An SU(N) antiferromagnet on a graph of nine sites and twelve bonds

Each site has one of N colours A, B, …, and Pᵢⱼ swaps two sites. Enclose the lowest eigenvalue E₀ of
  (a) H = 4P₁₂ + 4P₁₃ + 2P₂₃ + 2P₂₄ + 2P₃₄ + 4P₄₅ + 3P₄₆ + 2P₄₇ + 2P₄₈ + 4P₇₈ + 4P₇₉ + 3P₈₉, with N = 3
  (b) H = P₁₂ + 3P₁₃ + 4P₂₃ + 3P₂₄ + 3P₃₄ + 4P₄₅ + P₄₆ + 3P₄₇ + 3P₄₈ + 4P₇₈ + P₇₉ + 3P₈₉, with N = 3
  (c) H = P₁₂ + P₁₃ + P₂₃ + P₂₄ + P₃₄ + P₄₅ + P₄₆ + P₄₇ + P₄₈ + P₇₈ + P₇₉ + P₈₉, with N = 3
  (d) H = 3P₁₂ + 3P₁₃ + P₂₃ + 3P₂₄ + 3P₃₄ + P₄₅ + P₄₆ + 3P₄₇ + 3P₄₈ + P₇₈ + 3P₇₉ + 3P₈₉, with N = 3

Bounds are rounded outwards (lower ones down, upper ones up). Percentages come from the rounded numbers as printed.

(a) Each swap is ±1, so E₀ ≥ −36. A group of sites is classified by Young diagrams of at most N rows, written by their row lengths. The sum of the swaps of a new site with the group equals the content of the new box, its column minus its row (Jucys and Murphy). Too few colours forbid the lowest contents. Split H into the left sides of
  2(P₁₃ + P₂₃ + P₃₄) ≥ −4: site 3's box has content at least 1 − N = −2
  2(P₂₄ + P₄₅ + P₄₆) ≥ −4: site 4's box has content at least −2
  2(P₄₇ + P₇₈ + P₇₉) ≥ −4: site 7's box has content at least −2
  2(P₄₈ + P₇₈ + P₈₉) ≥ −4: site 8's box has content at least −2
  4P₁₂ + 2P₁₃ + 2P₄₅ + P₄₆ + 2P₇₉ + P₈₉ ≥ −12
The shared terms add up: 2 + 2 = 4 for P₁₃, P₄₅, P₇₉, P₇₈; 1 + 2 = 3 for P₄₆, P₈₉. So E₀ ≥ −28.

For an upper bound, take the antisymmetric states of colours ABC on sites 1, 2 and 3; ABC on sites 4, 5 and 6; ABC on sites 7, 8 and 9. A swap is −1 within a group, and between groups its mean is the chance that the two colours agree. So ⟨H⟩ = 4·(−1) + 4·(−1) + 2·(−1) + 2·(1/3) + 2·(1/3) + 4·(−1) + 3·(−1) + 2·(1/3) + 2·(1/3) + 4·(−1) + 4·(−1) + 3·(−1) = −76/3 ≤ −25.3333.

Hence −28 ≤ E₀ ≤ −25.3333, a gap of 7.1% of the trial energy's depth below the spectrum's mean (at 12).

(b) Each swap is ±1, so E₀ ≥ −33. Split H into the left sides of
  P₁₂ + P₂₃ + P₂₄ ≥ −2: site 2's box has content at least −2
  3(P₁₃ + P₂₃ + P₃₄) ≥ −6: site 3's box has content at least −2
  P₂₄ + P₄₅ + P₄₇ ≥ −2: site 4's box has content at least −2
  P₂₄ + P₄₅ + P₄₆ + P₄₇ ≥ −2: site 4's box has content at least −2
  P₄₇ + P₇₈ + P₇₉ ≥ −2: site 7's box has content at least −2
  3(P₄₈ + P₇₈ + P₈₉) ≥ −6: site 8's box has content at least −2
  2P₄₅ ≥ −2
Here 2 + 1 + 1 = 4 for P₄₅; 1 + 3 = 4 for P₂₃, P₇₈; 1 + 1 + 1 = 3 for P₂₄, P₄₇. So E₀ ≥ −22.

For an upper bound, take the antisymmetric states of colours ABC on sites 1, 2 and 3; ABC on sites 4, 5 and 6; ABC on sites 7, 8 and 9. So ⟨H⟩ = −1 + 3·(−1) + 4·(−1) + 3·(1/3) + 3·(1/3) + 4·(−1) − 1 + 3·(1/3) + 3·(1/3) + 4·(−1) − 1 + 3·(−1) = −17.

Hence −22 ≤ E₀ ≤ −17, a gap of 18% of the trial energy's depth below the spectrum's mean (at 11).

(c) Each swap is ±1, so E₀ ≥ −12. The swaps of two new sites with a group add up to their two contents minus their own swap, which must be 1 if their boxes share a row and −1 if they share a column. Split H into the left sides of
  (1/2)(P₁₂ + P₁₃ + P₂₄ + P₃₄) ≥ −1: adding 1 and 4 to {2, 3} gives at least 1 − 2 − 1 from (1, 1), −1 + 0 − 1 from (2)
  (1/2)(P₁₂ + P₂₃ + P₂₄) ≥ −1: site 2's box has content at least −2
  (1/2)(P₁₃ + P₂₃ + P₃₄) ≥ −1: site 3's box has content at least −2
  P₄₅ + P₄₆ + P₄₈ ≥ −2: site 4's box has content at least −2
  P₄₇ + P₇₈ + P₇₉ ≥ −2: site 7's box has content at least −2
  P₈₉ ≥ −1
Here 1/2 + 1/2 = 1 for P₁₂, P₁₃, P₂₄, P₃₄, P₂₃. So E₀ ≥ −8.

For an upper bound, take the antisymmetric states of colours ABC on sites 1, 2 and 3; ABC on sites 4, 5 and 6; ABC on sites 7, 8 and 9. So ⟨H⟩ = −1 − 1 − 1 + 1/3 + 1/3 − 1 − 1 + 1/3 + 1/3 − 1 − 1 − 1 = −20/3 ≤ −6.6666.

Hence −8 ≤ E₀ ≤ −6.6666, a gap of 13% of the trial energy's depth below the spectrum's mean (at 4).

(d) Each swap is ±1, so E₀ ≥ −28. Split H into the left sides of
  (5/2)(P₁₂ + P₁₃ + P₂₄ + P₃₄) ≥ −5: adding 1 and 4 to {2, 3} gives at least 1 − 2 − 1 from (1, 1), −1 + 0 − 1 from (2)
  (1/2)(P₁₂ + P₂₃ + P₂₄) ≥ −1: site 2's box has content at least −2
  (1/2)(P₁₃ + P₂₃ + P₃₄) ≥ −1: site 3's box has content at least −2
  2(P₄₇ + P₄₈ + P₇₉ + P₈₉) ≥ −4: adding 4 and 9 to {7, 8} gives at least 1 − 2 − 1 from (1, 1), −1 + 0 − 1 from (2)
  P₄₅ + P₄₆ + P₄₈ ≥ −2: site 4's box has content at least −2
  P₄₇ + P₇₈ + P₇₉ ≥ −2: site 7's box has content at least −2
  P₈₉ ≥ −1
Here 1 + 2 = 3 for P₈₉; 5/2 + 1/2 = 3 for P₁₂, P₁₃, P₂₄, P₃₄; 1/2 + 1/2 = 1 for P₂₃; 2 + 1 = 3 for P₄₇, P₄₈, P₇₉. So E₀ ≥ −16.

For an upper bound, take the antisymmetric states of colours ABC on sites 1, 2 and 3; ABC on sites 4, 5 and 6; ABC on sites 7, 8 and 9. So ⟨H⟩ = 3·(−1) + 3·(−1) − 1 + 3·(1/3) + 3·(1/3) − 1 − 1 + 3·(1/3) + 3·(1/3) − 1 + 3·(−1) + 3·(−1) = −12.

Hence −16 ≤ E₀ ≤ −12, a gap of 19% of the trial energy's depth below the spectrum's mean (at 28/3).